The total spin of the ground state of a Heisenberg magnet on a graph of eight sites and eight bonds

Site i has spin sᵢ and spin vector Sᵢ (ħ = 1). How large can the total spin of a ground state be, and how much does a larger spin cost?
  (a) H = 3S₁·S₂ + S₂·S₃ + S₂·S₄ + 3S₃·S₅ + S₃·S₆ + S₄·S₆ + 3S₄·S₇ + 3S₆·S₈, with all spins 1/2
  (b) H = 2S₁·S₂ + S₂·S₃ + S₂·S₄ + 2S₃·S₅ + S₃·S₆ + S₄·S₆ + 2S₄·S₇ + 2S₆·S₈, with all spins 1/2

Bounds are rounded outwards (lower ones down, upper ones up). Percentages come from the rounded numbers as printed.

(a) First take a + 5b + c − d, where a = (1,2)(3,5)(4,6)(7,8), b = (1,2)(3,5)(4,7)(6,8), c = (1,2)(3,6)(4,7)(5,8), d = (1,5)(2,3)(4,7)(6,8) are products of singlets (↑↓ − ↓↑)/√2. Between two of them, Sᵢ·Sⱼ is −3/4 or 3/4 times the overlap if their bonds link i to j in an odd or even number of steps, and otherwise 0. So
  ⟨a|H|a⟩ = (3/4)(−3 − 3 − 1) = −21/4
  ⟨a|b⟩ = 1/2, ⟨a|H|b⟩ = (3/8)(−3 − 3 − 1 − 3 − 3) = −39/8
  ⟨a|c⟩ = 1/4, ⟨a|H|c⟩ = (3/16)(−3 − 3 − 1 − 1 − 3 − 3) = −21/8
  ⟨a|d⟩ = −1/4, ⟨a|H|d⟩ = (−3/16)(−3 − 1 − 3 − 1 − 3 − 3) = 21/8
  ⟨b|H|b⟩ = (3/4)(−3 − 3 − 3 − 3) = −9
  ⟨b|c⟩ = 1/2, ⟨b|H|c⟩ = (3/8)(−3 − 3 − 1 − 3 − 3) = −39/8
  ⟨b|d⟩ = −1/2, ⟨b|H|d⟩ = (−3/8)(−3 − 1 − 3 − 3 − 3) = 39/8
  ⟨c|H|c⟩ = (3/4)(−3 − 1 − 3) = −21/4
  ⟨c|d⟩ = −1/4, ⟨c|H|d⟩ = (−3/16)(−3 − 1 − 3 − 1 − 3 − 3) = 21/8
  ⟨d|H|d⟩ = (3/4)(−1 − 3 − 3) = −21/4
and ⟨H⟩ = [−21/4 + 10·(−39/8) + 2·(−21/8) − 2·(21/8) + 25·(−9) + 10·(−39/8) − 10·(39/8) − 21/4 − 2·(21/8) − 21/4]/[1 + 10·(1/2) + 2·(1/4) − 2·(−1/4) + 25 + 10·(1/2) − 10·(−1/2) + 1 − 2·(−1/4) + 1] = −1611/178 ≤ −9.0505.

If the spins of two groups of sites add up to p ≥ q, the scalar product of their spin vectors is at least −q(p + 1). Two groups of sites whose spins add up to p and q have, at total spin S, a scalar product of at least [S(S+1) − p(p+1) − q(q+1)]/2. When a block's field μ equals one of its allowed values of S, S(S+1)/2 − μS is least there. A multiplet of spin 1 or more has a member with Σᵢ Sᵢᶻ ≥ 1. On it, write H as the sum of the left sides in
  (5/2)[S₁·S₂ − (S₁ + S₂)ᶻ] ≥ (5/2)[(2 − 2·(3/4))/2 − 1] = −15/8
  (5/2)[S₃·S₅ − (S₃ + S₅)ᶻ] ≥ −15/8
  (5/2)[S₄·S₇ − (S₄ + S₇)ᶻ] ≥ −15/8
  (5/2)[S₆·S₈ − (S₆ + S₈)ᶻ] ≥ −15/8
  (1/2)S₂·(S₁ + S₃ + S₄) ≥ −(1/2)·(1/2)·(5/2) = −5/8
  (1/2)S₃·(S₂ + S₅ + S₆) ≥ −5/8
  (1/2)S₄·(S₂ + S₆ + S₇) ≥ −5/8
  (1/2)S₆·(S₃ + S₄ + S₈) ≥ −5/8
  (5/2)Σᵢ Sᵢᶻ ≥ 5/2
The shared terms add up: 5/2 + 1/2 = 3 for S₁·S₂, S₃·S₅, S₄·S₇, S₆·S₈; −5/2 + 5/2 = 0 for S₁ᶻ, S₂ᶻ, S₃ᶻ, S₅ᶻ, S₄ᶻ, S₇ᶻ, S₆ᶻ, S₈ᶻ; 1/2 + 1/2 = 1 for S₂·S₃, S₂·S₄, S₃·S₆, S₄·S₆. So its energy is at least −15/2 = −7.5.

Every ground state therefore has spin 0, and reaching spin 1 costs at least −15/2 + 1611/178 = 138/89 ≥ 1.5505. Numerically (uncertified) the two energies are −9.136 and −6.725, so that is 64% of the true cost.

(b) First take a + 5b, where a = (1,2)(3,5)(4,6)(7,8), b = (1,2)(3,5)(4,7)(6,8). So
  ⟨a|H|a⟩ = (3/4)(−2 − 2 − 1) = −15/4
  ⟨a|b⟩ = 1/2, ⟨a|H|b⟩ = (3/8)(−2 − 2 − 1 − 2 − 2) = −27/8
  ⟨b|H|b⟩ = (3/4)(−2 − 2 − 2 − 2) = −6
and ⟨H⟩ = [−15/4 + 10·(−27/8) + 25·(−6)]/[1 + 10·(1/2) + 25] = −375/62 ≤ −6.0483.

A multiplet of spin 1 or more has a member with Σᵢ Sᵢᶻ ≥ 1. On it, write H as the sum of the left sides in
  (3/2)[S₁·S₂ − (S₁ + S₂)ᶻ] ≥ (3/2)[(2 − 2·(3/4))/2 − 1] = −9/8
  (3/2)[S₃·S₅ − (S₃ + S₅)ᶻ] ≥ −9/8
  (3/2)[S₄·S₇ − (S₄ + S₇)ᶻ] ≥ −9/8
  (3/2)[S₆·S₈ − (S₆ + S₈)ᶻ] ≥ −9/8
  (1/2)S₂·(S₁ + S₃ + S₄) ≥ −5/8
  (1/2)S₃·(S₂ + S₅ + S₆) ≥ −5/8
  (1/2)S₄·(S₂ + S₆ + S₇) ≥ −5/8
  (1/2)S₆·(S₃ + S₄ + S₈) ≥ −5/8
  (3/2)Σᵢ Sᵢᶻ ≥ 3/2
Here 3/2 + 1/2 = 2 for S₁·S₂, S₃·S₅, S₄·S₇, S₆·S₈; −3/2 + 3/2 = 0 for S₁ᶻ, S₂ᶻ, S₃ᶻ, S₅ᶻ, S₄ᶻ, S₇ᶻ, S₆ᶻ, S₈ᶻ; 1/2 + 1/2 = 1 for S₂·S₃, S₂·S₄, S₃·S₆, S₄·S₆. So its energy is at least −11/2 = −5.5.

Every ground state therefore has spin 0, and reaching spin 1 costs at least −11/2 + 375/62 = 17/31 ≥ 0.5483. Numerically the two energies are −6.213 and −4.817, so that is 39% of the true cost.